A ring of 26 squares around 1/2 of a flux quantum

· · A B C D E
· F G H ○ I J
K L ○ ○ ○ M N
O P ○ Q R S ·
T U V W X Y ·
Z · · · · · ·

A flux f = 1/2 threads the hole ○, and the lettered unit squares are field-free, with Neumann walls. Bound the lowest eigenvalue λ₁ of the continuum magnetic Laplacian.

Bounds, including those on the difference between two levels, are rounded outwards (lower ones down, upper ones up). Gaps and that difference come from the printed bounds.

For an upper bound, let ψ have constant modulus, and let its phase change only across the strips from the hole to the outside: C and V of length 1; AG, BH, IJ, KL, MN, OP, QW and RX of length 2; FGH and QRS of length 3. They cross at right angles in G, H, Q and R, and add like resistors, to Σ1/length = 20/3, so λ₁ ≤ π²/(26×20/3) ≤ 0.0570.

From below, split ψ into its means on the squares and a remainder, which costs at least π². That gives 1/λ₁ ≤ 1/a + 1/π², where a is the lowest level of the squares' graph Laplacian, with the phase π on UV. Less 0.0284, that matrix has these Gaussian pivots:

square | neighbours | diagonal | pivot
A | B G | 1.9716 | 1.972
B | A C H | 2.9716 | 2.464
C | B D | 1.9716 | 1.566
D | C E I | 2.9716 | 2.333
E | D J | 1.9716 | 1.543
F | G L | 1.9716 | 1.972
G | A F H | 2.9716 | 1.816
H | B G | 1.9716 | 0.525
I | D J M | 2.9716 | 2.350
J | E I N | 2.9716 | 1.569
K | L O | 1.9716 | 1.972
L | F K P | 2.9716 | 1.547
M | I N S | 2.9716 | 2.337
N | J M | 1.9716 | 0.530
O | K P T | 2.9716 | 2.291
P | L O U | 2.9716 | 1.513
Q | R W | 1.9716 | 1.972
R | Q S X | 2.9716 | 2.464
S | M R Y | 2.9716 | 1.465
T | O U Z | 2.9716 | 2.300
U | P T V | 2.9716 | 1.449
V | U W | 1.9716 | 1.282
W | Q V X | 2.9716 | 1.581
X | R W Y | 2.9716 | 1.486
Y | S X | 1.9716 | 0.051
Z | T | 0.9716 | 0.00078

All 26 are positive, so a > 0.0284 and λ₁ ≥ 0.0283. On Crouzeix–Raviart triangles of diameter h:

h | edges | Liu's bound | linear Ritz | gap/Ritz | time
1 | 175 | 0.0319 | 0.0402 | 21% | 20 ms
1/2 | 662 | 0.0339 | 0.0373 | 9.1% | 50 ms
1/4 | 2572 | 0.0348 | 0.0362 | 3.9% | 80 ms
1/8 | 10136 | 0.03521 | 0.03575 | 1.5% | 0.3 s

Given Liu's bound on a higher level, Lehmann–Goerisch with quartic elements encloses two.

f | graph bound | given | λ₁ | λ₂ | strips' bound
1/16 | 0.000490 | λ₃ ≥ 0.174 | 0.0006005 to 0.0006006 | 0.1198 to 0.1199 | 3π²/33280 ≤ 0.000890
1/8 | 0.00195 | λ₃ ≥ 0.187 | 0.002400 to 0.002401 | 0.1086 to 0.1087 | 3π²/8320 ≤ 0.00356
1/4 | 0.00781 | λ₃ ≥ 0.22 | 0.009565 to 0.009567 | 0.08277 to 0.08278 | 3π²/2080 ≤ 0.0143
3/8 | 0.0173 | λ₃ ≥ 0.252 | 0.02136 to 0.02137 | 0.05867 to 0.05869 | 27π²/8320 ≤ 0.0321
7/16 | 0.0233 | λ₃ ≥ 0.265 | 0.02885 to 0.02886 | 0.04803 to 0.04804 | 147π²/33280 ≤ 0.0436
1/2 | 0.0283 | λ₃ ≥ 0.27 | 0.03547 to 0.03548 | 0.04036 to 0.04037 | 3π²/520 ≤ 0.0570

At f = 1/2 they avoid crossing by 0.00488 to 0.00490, and the lower quartic state has these probabilities, in percent and uncertified:

   ·    ·  0.2 <0.1  0.5  1.8  2.5
   ·  1.6  0.6  0.1    ○  2.8  3.1
 3.9  3.2    ○    ○    ○  4.3  3.9
 4.7  4.6    ○  6.8  6.4  5.7    ·
 5.5  5.6  6.3  6.8  6.7  6.5    ·
 5.9    ·    ·    ·    ·    ·    ·